Can HeH₄⁵⁺ as a piece of the square lattice hold together at any size?

Nuclei 1–5, of charges 1, 2, 1, 1, 1, are fixed in the xy plane at (0,0), (0,1), (0,2), (1,1) and (2,1), in units of a. An electron in ℝ³, at distances r₁, …, r₅ from them, has H = −½Δ − 1/r₁ − 2/r₂ − 1/r₃ − 1/r₄ − 1/r₅ in atomic units. Does its ground energy E(a), plus the nuclear repulsion, ever fall below He⁺'s −2? If the charges are multiplied by t, below which t* does some size fall under the scaled atom's −2t²?

Bounds are rounded outwards (lower ones down, upper ones up), with coefficients of −1/a² rounded up and sizes after "up to" rounded down. The gap comes from the printed bounds.

The point group C₂v makes the sites within {1,3} equivalent. The repulsion is u/a with u = 7/1 + 2/1.41 + 3/2 + 2/2.24, which with exact distances is between 10.8 and 10.9. So HeH₄⁵⁺ can be bound only where B = a(−2 − E) exceeds u.

Large a. For any vector field F, ‖∇ψ + Fψ‖² ≥ 0 shows that E is above the least value of W = potential + ½div F − ½F². Take F radial, of size Z(1 − r²/(0.5a)²), within 0.5a of each nucleus Z, and zero elsewhere. There the other charges Z′, at distances xa, attract by at most Φ/a + Gr/a², with Φ = Σ Z′/x and G = Σ Z′/(x(x − 0.5)). So W ≥ −Z²/2 − Φ/a − Gr/a² + (Z²r²/2 − 2Zr)/(0.5a)². Minimizing over r leaves −Z²/2 − Φ/a − (2 + 0.25G/Z)²/(0.5a²). Outside, W is harmonic, and it jumps up on leaving a sphere, so it is no lower. With exact distances and Φ and G rounded up, E is above the least of these:
site 1: Φ = 2/1 + 1/1.41 + 1/2 + 1/2.24 ≈ 3.66 and G = 2/(1×0.5) + 1/(1.41×0.914) + 1/(2×1.5) + 1/(2.24×1.74) ≈ 5.37, giving −0.5 − 3.66/a − 22.4/a²;
site 2: Φ = 3/1 + 1/2 ≈ 3.5 and G = 3/(1×0.5) + 1/(2×1.5) ≈ 6.34, giving −2 − 3.5/a − 15.6/a²;
site 4: Φ = 3/1 + 2/1.41 ≈ 4.42 and G = 3/(1×0.5) + 2/(1.41×0.914) ≈ 7.55, giving −0.5 − 4.42/a − 30.3/a²;
site 5: Φ = 1/1 + 2/2 + 2/2.24 ≈ 2.9 and G = 1/(1×0.5) + 2/(2×1.5) + 2/(2.24×1.74) ≈ 3.19, giving −0.5 − 2.9/a − 15.7/a².

Small a. E rises with a (Lieb–Simon) from the united atom's −18, so B ≤ u up to a = 10.8/16 ≥ 0.67. Birman–Schwinger floors carry that on. They keep 2 shells of Sturmians a site, and overstate the attraction by giving all later shells the next one's strength, 1/3:
E(0.67) ≥ −7.28 covers a ≤ 10.8/5.28, so up to 2.
E(2) ≥ −5.57 covers a ≤ 10.8/3.57, so up to 3.
From 3 on, the large-a formula gives B ≤ 10.1 ≤ 10.8. So no size of this HeH₄⁵⁺ is bound. With 1 shell the steps only get to 1.7. It takes 2 steps with 2 shells (20 ms) and 2 steps with 3 shells (30 ms).

Charges times t, at size a/t, have t² times the energy and t³ times the repulsion, so t* = sup B/u. (Below it the cluster beats one atom and bare nuclei, though it may still break up in other ways.) The floors below use 12 shells, or where starred Neumann bracketing with a sphere around each nucleus. Between rows E rises, and a²E lies above its chord, being a minimum of functions linear in a. That gives a ceiling on B throughout the stretch from the row before. The last column, from Gaussians, is uncertified.
a | E ≥ | B ≤ | B ≤, throughout | B ≈
0.25 | −11.38 | 2.35 | 2.85 | 2.34
0.5 | −8.171 | 3.09 | 3.09 | 3.08
0.75 | −6.518 | 3.39 | 3.39 | 3.39
1 | −5.514 | 3.52 | 3.52 | 3.51
1.25 | −4.849 | 3.57 | 3.58 | 3.55
1.5 | −4.382 | 3.58 | 3.60 | 3.56
2 | −3.790 | 3.58 | 3.65 | 3.54
2.5 | −3.443 | 3.61 | 3.66 | 3.52
3 | −3.222 | 3.67 | 3.69 | 3.51
4 | −2.965 | 3.86 | 3.93 | 3.50
5 | −2.831 | 4.16 | 4.18 | 3.50
6 | −2.756 | 4.54 | 4.54 | 3.50
7.5 | −2.696 | 5.22 | 5.23 | 3.50
10 | −2.486* | 4.86 | 5.41 | 3.50
Beyond 10, the large-a formula gives B ≤ 5.06. At a = 1.25 a Sturmian trial function has E ≤ −4.827, so B reaches 3.53. The ceiling 5.41 comes from 7.5 ≤ a ≤ 10, where B is really about 3.50, so most of the slack there is in the floors. So 3.53/10.9 ≤ t* ≤ 5.41/10.8, or t* is in [0.323, 0.501], a gap of 55% of the lower end.